Glauber dynamics of a lattice gas on the sawtooth chain

Every site of the sawtooth chain (each base site has 2 base bonds and 2 slanted bonds; each tip site has 2 slanted bonds) has a particle (●) or none (○). A configuration's weight has a factor 3/2 per base bond with both ends occupied, 0 per slanted bond with both ends occupied, 3 per particle on base sites and 1/5 per particle on tip sites. At rate 1 each site is redrawn given the rest. Bound the generator's least nonzero decay rate Δ, for all large periodic systems whose length is a multiple of 6 cells.

All bounds and ranges are rounded outwards (lower limits down, upper ones up). The percentage width comes from the printed bounds.

Dobrushin's bound. A one-site difference between two coupled copies heals at rate 1. It spreads to a neighbour no faster than its influence, the total variation by which it changes that neighbour's law. So Δ ≥ 1 − Σ influence. Throughout, outside neighbours are treated as independent, even if shared or adjacent, which only adds cases. A site's law, as one neighbour (the partner) changes, with one row for each value of its odds:
other neighbours | odds ●:○ without the partner | P(●) if the partner is ●, ○ | influence
base site, base bond:
base ●, slanted ●● | 0:1 | 0, 0 | 0
base ●, slanted ○○ | 9:2 | 27/31, 9/11 | 18/341
base ○, slanted ○○ | 3:1 | 9/11, 3/4 | 3/44
base site, slanted bond:
base ●●, slanted ● | 0:1 | 0, 0 | 0
base ●●, slanted ○ | 27:4 | 0, 27/31 | 27/31
base ●○, slanted ○ | 9:2 | 0, 9/11 | 9/11
base ○○, slanted ○ | 3:1 | 0, 3/4 | 3/4
tip site, slanted bond:
slanted ● | 0:1 | 0, 0 | 0
slanted ○ | 1:5 | 0, 1/6 | 1/6
Here weighting base and tip sites 9:19 multiplies each term by the neighbour's weight over the site's, and 1 − max(2·3/44 + (38/9)·1/6, (18/19)·27/31) gives Δ ≥ 95/594.

Pairs. Minus the generator is a sum H of projectors hₓ = 1 − (conditional average over site x), which commute unless adjacent, so H² ≥ H + Σ{h,h′} over bonds. Also {h,h′} ≥ −c(th + h′/t) for any t > 0, with c the two sites' maximal correlation given the rest. The largest distinct values:
bond | their odds without each other | joint weights | c²
base | 9:2, 9:2 | [[243,36], [36,8]] | 648²/(279·44·279·44) = 0.00279
base | 9:2, 3:1 | [[81,18], [12,4]] | 108²/(99·16·93·22) = 27/7502
base | 3:1, 3:1 | [[27,6], [6,2]] | 18²/(33·8·33·8) = 9/1936
slanted | 27:4, 1:5 | [[0,135], [4,20]] | 540²/(135·24·4·155) = 9/62
slanted | 9:2, 1:5 | [[0,45], [2,10]] | 90²/(45·12·2·55) = 3/22
slanted | 3:1, 1:5 | [[0,15], [1,5]] | 15²/(15·6·1·20) = 1/8
So c ≤ 3/44 on base bonds and 0.3811 on slanted bonds. Then weighting base and tip sites 11:10 multiplies each term by the neighbour's weight over the site's, and 1 − max(2·3/44 + (20/11)·0.3811, (11/5)·0.3811) gives Δ ≥ 0.161.

The coefficient of h may depend on the other sites, which h leaves alone. An exact check shows {h,h′} + ah + a′h′ ≥ 0 with these a, listed by the site's odds without its partner, for partner ●, ○ (a dash where h vanishes):
base site, base bond: 9:2 → 0.05, 0.08; 3:1 → 0.06, 0.1
tip site, slanted bond: 1:5 → –, 0.41
base site, slanted bond: 27:4 → –, 0.36; 9:2 → –, 0.34; 3:1 → –, 0.31
Over its bonds, a site's a add up to 2·0.05 + 2·0.36 = 0.82 amid base ●●, slanted ○○ (base); 0.08 + 0.06 + 2·0.34 = 0.82 amid base ●○, slanted ○○ (base); 2·0.1 + 2·0.31 = 0.82 amid base ○○, slanted ○○ (base); 2·0.41 = 0.82 amid slanted ○○ (tip). The largest possible sum is 0.82, so Δ ≥ 0.18.

Clusters. A semidefinite program shares the products in H² among the bonds and the connected sets of k sites, so that each set's Σb{h,h′} + Σah is ≥ 0 for every boundary. Then Δ ≥ 1 − Σa, summed over the sets that contain a site.
k | shapes | boundary cases | Δ ≥ (each a constant) | Δ ≥ (each a depends on the neighbours) | unknowns in the latter | seconds
2 | 2 | 12 | 0.166 | 0.189 | 8 | 0.03
3 | 4 | 55 | 0.477 | 0.499 | 42 | 0.06
4 | 5 | 117 | 0.514 | 0.526 | 83 | 0.2
5 | 9 | 298 | 0.529 | 0.545 | 182 | 1
Without the positive products of non-neighbours, k = 5 gives 0.511.

Upper bound. Δ ≤ ⟨H²⟩/⟨H⟩ for any test function. Take Σεₓuₓ, with u = 1, 0 on ●, ○ and ε changing sign across slanted bonds only, of size 1:4 on base and tip sites. With dₓ = hₓuₓ, the ratio is 1 + 2Σ_bonds Re(ε*ε′)⟨dd′⟩/Σ_sites |ε|²⟨d²⟩. Each average lies between its extremes over all boundary conditions of a surrounding patch:
patch | ⟨d²⟩ base | ⟨d²⟩ tip | ⟨dd′⟩ base | ⟨dd′⟩ slanted | Δ ≤
7 sites (0.02 s) | 0.121 to 0.15 | 0.0048 to 0.0108 | −0.00975 to −0.00662 | 0.00377 to 0.00669 | 0.773
10 sites (0.03 s) | 0.121 to 0.127 | 0.00491 to 0.00758 | −0.00823 to −0.00666 | 0.0038 to 0.00573 | 0.702
14 sites (0.06 s) | 0.1219 to 0.1223 | 0.00493 to 0.00516 | −0.00681 to −0.00667 | 0.00381 to 0.00399 | 0.638
20 sites (1 s) | 0.1219 to 0.12193 | 0.004931 to 0.004936 | −0.006674 to −0.006671 | 0.003817 to 0.003819 | 0.630
Per cell, the last is 1 + (−2·0.006671 − 16·0.003817)/(0.12193 + 16·0.004936). So 0.545 ≤ Δ ≤ 0.630, a width of 13% of the upper bound.